A Schur complement for hard-core bosons on a graph of seven sites and twelve bonds

The bonds ⟨ij⟩ are 1–2, 1–3, 2–3, 2–4, 2–5, 2–6, 3–5, 3–6, 3–7, 4–6, 5–6, 6–7. N bosons, at most one to a site, have H = Σ [V nᵢnⱼ − t(bᵢ†bⱼ + bⱼ†bᵢ)]. Enclose the lowest eigenvalue E₀ for
  (a) N = 5; t = 2 on 2–3, 2–6, 3–6 and 1 elsewhere; V = 8 on 2–3, 2–6, 3–6, −4 on 2–5, 3–5, 5–6 and −2 elsewhere
  (b) N = 5; t = 1; V = −1
  (c) N = 5; t = 1; V = 1

Bounds, including intermediate ones, are rounded outwards (lower ones down, upper ones up). Percentages come from the rounded numbers as printed.

(a) No off-diagonal element is positive, so by Perron–Frobenius some ground state is nonnegative and has every symmetry. Up to the site permutations (1 4 7)(2 6 3) and (1 4)(3 6), the amplitudes (with their weights) are ψ₁ on 1111100 (6), ψ₂ on 1111010 (3), ψ₃ on 1111001 (3), ψ₄ on 1110110 (3), ψ₅ on 1101101 (3), ψ₆ on 1100111 (3). The weight w counts the configurations that share an amplitude. H is symmetric for the squared norm Σ wψ², and ⟨H⟩ = Σ wψ(Hψ)/Σ wψ². On the amplitudes, H acts as
  (Hψ)₁ = −8ψ₁ − ψ₂ − ψ₄ − ψ₅ − 2ψ₆
  (Hψ)₂ = −2ψ₁ + 16ψ₂ − 2ψ₃ − ψ₆
  (Hψ)₃ = −2ψ₂ − 4ψ₃ − 2ψ₅
  (Hψ)₄ = −2ψ₁ + 8ψ₄ − 2ψ₆
  (Hψ)₅ = −2ψ₁ − 2ψ₃ − 12ψ₅ − 2ψ₆
  (Hψ)₆ = −4ψ₁ − ψ₂ − 2ψ₄ − 2ψ₅ − 4ψ₆

Single out ψ₅, which has the lowest diagonal entry. Call its index a, and write Hₐₖ for the coefficient of ψₖ in (Hψ)ₐ. The block Q of the other amplitudes has no positive off-diagonal element. So for any positive vector u, it exceeds the diagonal matrix of the ratios dₖ = (Qu)ₖ/uₖ by a sum of squares. Eliminating those amplitudes then proves H ≥ E, if E is below every dₖ and Σₖ HₐₖHₖₐ/(dₖ − E) ≤ Hₐₐ − E. With u = (1, …, 1) the ratios are −12, 11, −6, 4, −11, and E = −14.47 passes:
  2/(−12 + 14.47) + 4/(−6 + 14.47) + 4/(−11 + 14.47) ≤ 2.4348 ≤ −12 + 14.47 = 2.47.

With u = (4, 1, 3, 1, 5) the ratios are −11, −3, −14/3, −10, −39/5, and E = −13.82 passes:
  2/(−11 + 13.82) + 4/(−14/3 + 13.82) + 4/(−39/5 + 13.82) ≤ 1.8107 ≤ −12 + 13.82 = 1.82.

For an upper bound, ψ = (5, 1, 4, 1, 17, 6) has Hψ = (−71, −8, −52, −14, −234, −81) and ⟨H⟩ = (−2130 − 24 − 624 − 42 − 11934 − 1458)/(150 + 3 + 48 + 3 + 867 + 108) = −5404/393 ≤ −13.7506. Second-order perturbation theory, Hₐₐ − Σₖ HₐₖHₖₐ/(Hₖₖ − Hₐₐ), gives −12 − 1/2 − 1/2 − 1/2 = −13.5, provably too high.

Hence −13.82 ≤ E₀ ≤ −13.7506, a gap of 1.2% of the trial energy's depth below the best unsymmetrized configuration (at −8). Numerically (uncertified) E₀ ≈ −13.7602, so the lower bound has 86% of the slack.

(b) Now
  (Hψ)₁ = −7ψ₁ − ψ₂ − ψ₄ − ψ₅ − ψ₆
  (Hψ)₂ = −2ψ₁ − 7ψ₂ − 2ψ₃ − ψ₆
  (Hψ)₃ = −2ψ₂ − 7ψ₃ − 2ψ₅
  (Hψ)₄ = −2ψ₁ − 8ψ₄ − 2ψ₆
  (Hψ)₅ = −2ψ₁ − 2ψ₃ − 5ψ₅ − 2ψ₆
  (Hψ)₆ = −2ψ₁ − ψ₂ − 2ψ₄ − 2ψ₅ − 5ψ₆

Single out ψ₄. With u = (5, 6, 5, 5, 6) the ratios are −52/5, −34/3, −57/5, −57/5, −28/3, and E = −11.55 passes:
  2/(−52/5 + 11.55) + 4/(−28/3 + 11.55) ≤ 3.5437 ≤ −8 + 11.55 = 3.55.

For an upper bound, ψ = (9, 10, 8, 11, 8, 10) has Hψ = (−102, −114, −92, −126, −94, −116) and ⟨H⟩ = (−5508 − 3420 − 2208 − 4158 − 2256 − 3480)/(486 + 300 + 192 + 363 + 192 + 300) = −7010/611 ≤ −11.4729. Second-order perturbation theory gives −8 − 2 − 4/3 ≈ −11.333, provably too high.

Hence −11.55 ≤ E₀ ≤ −11.4729, a gap of 2.2% of the trial energy's depth below the best unsymmetrized configuration (at −8). Numerically E₀ ≈ −11.4759, so the lower bound has 96% of the slack.

(c) Now
  (Hψ)₁ = 5ψ₁ − ψ₂ − ψ₄ − ψ₅ − ψ₆
  (Hψ)₂ = −2ψ₁ + 7ψ₂ − 2ψ₃ − ψ₆
  (Hψ)₃ = −2ψ₂ + 3ψ₃ − 2ψ₅
  (Hψ)₄ = −2ψ₁ + 8ψ₄ − 2ψ₆
  (Hψ)₅ = −2ψ₁ − 2ψ₃ + ψ₅ − 2ψ₆
  (Hψ)₆ = −2ψ₁ − ψ₂ − 2ψ₄ − 2ψ₅ + 5ψ₆

Single out ψ₅. With u = (1, …, 1) the ratios are 2, 2, 1, 4, 0, and E = −2.41 passes:
  2/(2 + 2.41) + 4/(1 + 2.41) + 4/(0 + 2.41) ≤ 3.2863 ≤ 1 + 2.41 = 3.41.

With u = (3, 3, 6, 2, 5) the ratios are 5/3, −2/3, 2, 0, 12/5, and E = −1.68 passes:
  2/(5/3 + 1.68) + 4/(2 + 1.68) + 4/(12/5 + 1.68) ≤ 2.6650 ≤ 1 + 1.68 = 2.68.

For an upper bound, ψ = (5, 4, 9, 3, 17, 8) has Hψ = (−7, −8, −15, −2, −27, −14) and ⟨H⟩ = (−210 − 96 − 405 − 18 − 1377 − 336)/(150 + 48 + 243 + 27 + 867 + 192) = −814/509 ≤ −1.5992. Second-order perturbation theory gives 1 − 1/2 − 2 − 1 = −2.5, provably too low.

Hence −1.68 ≤ E₀ ≤ −1.5992, a gap of 1.8% of the trial energy's depth below the best unsymmetrized configuration (at 3). Numerically E₀ ≈ −1.6026, so the lower bound has 96% of the slack.